Stability against breakup of charges (−2, −2, −1, +5) of masses (5, 5, 3, 1) in a plane

Four point charges move in a continuous plane, with H = Σ pᵢ²/2mᵢ + Σᵢ<ⱼ qᵢqⱼ/rᵢⱼ and ħ = 1. Particles 1 to 4 have charges −2, −2, −1, +5 and masses 5, 5, 3, 1. E is the bottom of the spectrum, at zero total momentum, with identical particles symmetric in space. Labels such as 14 name groups of particles. Is there a bound state, and by how much?

All bounds are rounded outwards (lower ones down, upper ones up). Percentages come from the printed numbers and, except the first trial function's, are rounded down.

By the HVZ theorem the continuum starts at the lowest breakup into two fragments. A trial energy proves binding only against lower bounds on those. A fragment with no attraction counts as 0, and a pair with attraction −g/r and ν = 1/mᵢ + 1/mⱼ has −2g²/ν. Triples are bounded below by a verified local energy (Barta) or by their pairs. Upper bounds come from Gaussians or from their own breakups. Rounded outwards:
14, 24: g = 10, ν = 1.2, energy [−166.667, −166.666]
34: g = 5, ν = 4/3, energy −37.5
124: [−293.501, −292.016], at least 75% below its pair 14
134, 234: [−195.158, −194.416], at least 16% below its pair 14

The breakups, up to symmetry, are:
fragments | their charges | energy
124 + 3 | +1, −1 | [−293.501, −292.016]
134 + 2 | +2, −2 | [−195.158, −194.416]
13 + 24 | −3, +3 | [−166.667, −166.666]
12 + 34 | −4, +4 | −37.5
123 + 4 | −5, +5 | 0
The lowest is 124 + 3. If the lowest breakup has oppositely charged fragments, their 1/r tail binds them. Here every breakup is of that type. So the system is bound whatever a trial function gives.

A first trial function is exp(−Σ aᵢⱼrᵢⱼ²), with a₁₄ = a₂₄ = 80, a₃₄ = 1.0 and the rest zero. Its kinetic energy is Σaν ≈ (2 × 80 × 1.2 + 1.0 × 4/3) ≈ 193.3. Each ⟨1/r⟩ is √(2π/Ω), where Ω is the pair's resistance in a network of conductances aᵢⱼ: Ω₁₂ = 0.02500, Ω₁₃ = Ω₂₃ = 1.012, Ω₁₄ = Ω₂₄ = 0.01250, Ω₃₄ = 1.000. The potential energy is 4 × 15.85 + 4 × 2.492 − 20 × 22.42 − 5 × 2.507 ≈ −387.6. The total, about −194.3, is 34% short of −293.501.

Sums of such Gaussians, symmetrized and with every aᵢⱼ locally optimized as a random search adds terms, under a growing cap on their widths, give in ball arithmetic the upper bounds U. Margins are relative, and rounded down.
Gaussians | U | margin below −293.501 | below −292.016 (no proof) | seconds
1 | −245.8 | −16.3% | −15.9% | 0.02
3 | −288.9 | −1.57% | −1.07% | 0.08
8 | −295.6 | 0.715% | 1.22% | 0.3
20 | −297.741 | 1.44% | 1.96% | 0.9
60 | −298.195 | 1.59% | 2.11% | 2.6
200 | −298.224 | 1.60% | 2.12% | 9.1

U first passes −293.501 with eight Gaussians. The system is bound, by at least 4.72. A separate splitting of H into triples gives E ≥ −310.36, so the binding energy is at most 18.4.

In the last trial state (⟨1/r⟩ is rounded so as to raise the energy, and ⟨r⟩ is uncertified):
pairs | qᵢqⱼ | ⟨1/r⟩ | ⟨r⟩ | ⟨r⟩ of the pair alone
12 | +4 | 22.021 | 0.0688 | –
13, 23 | +2 | 9.3615 | 0.189 | –
14, 24 | −10 | 33.452 | 0.0583 | 0.0600
34 | −5 | 10.587 | 0.187 | 0.133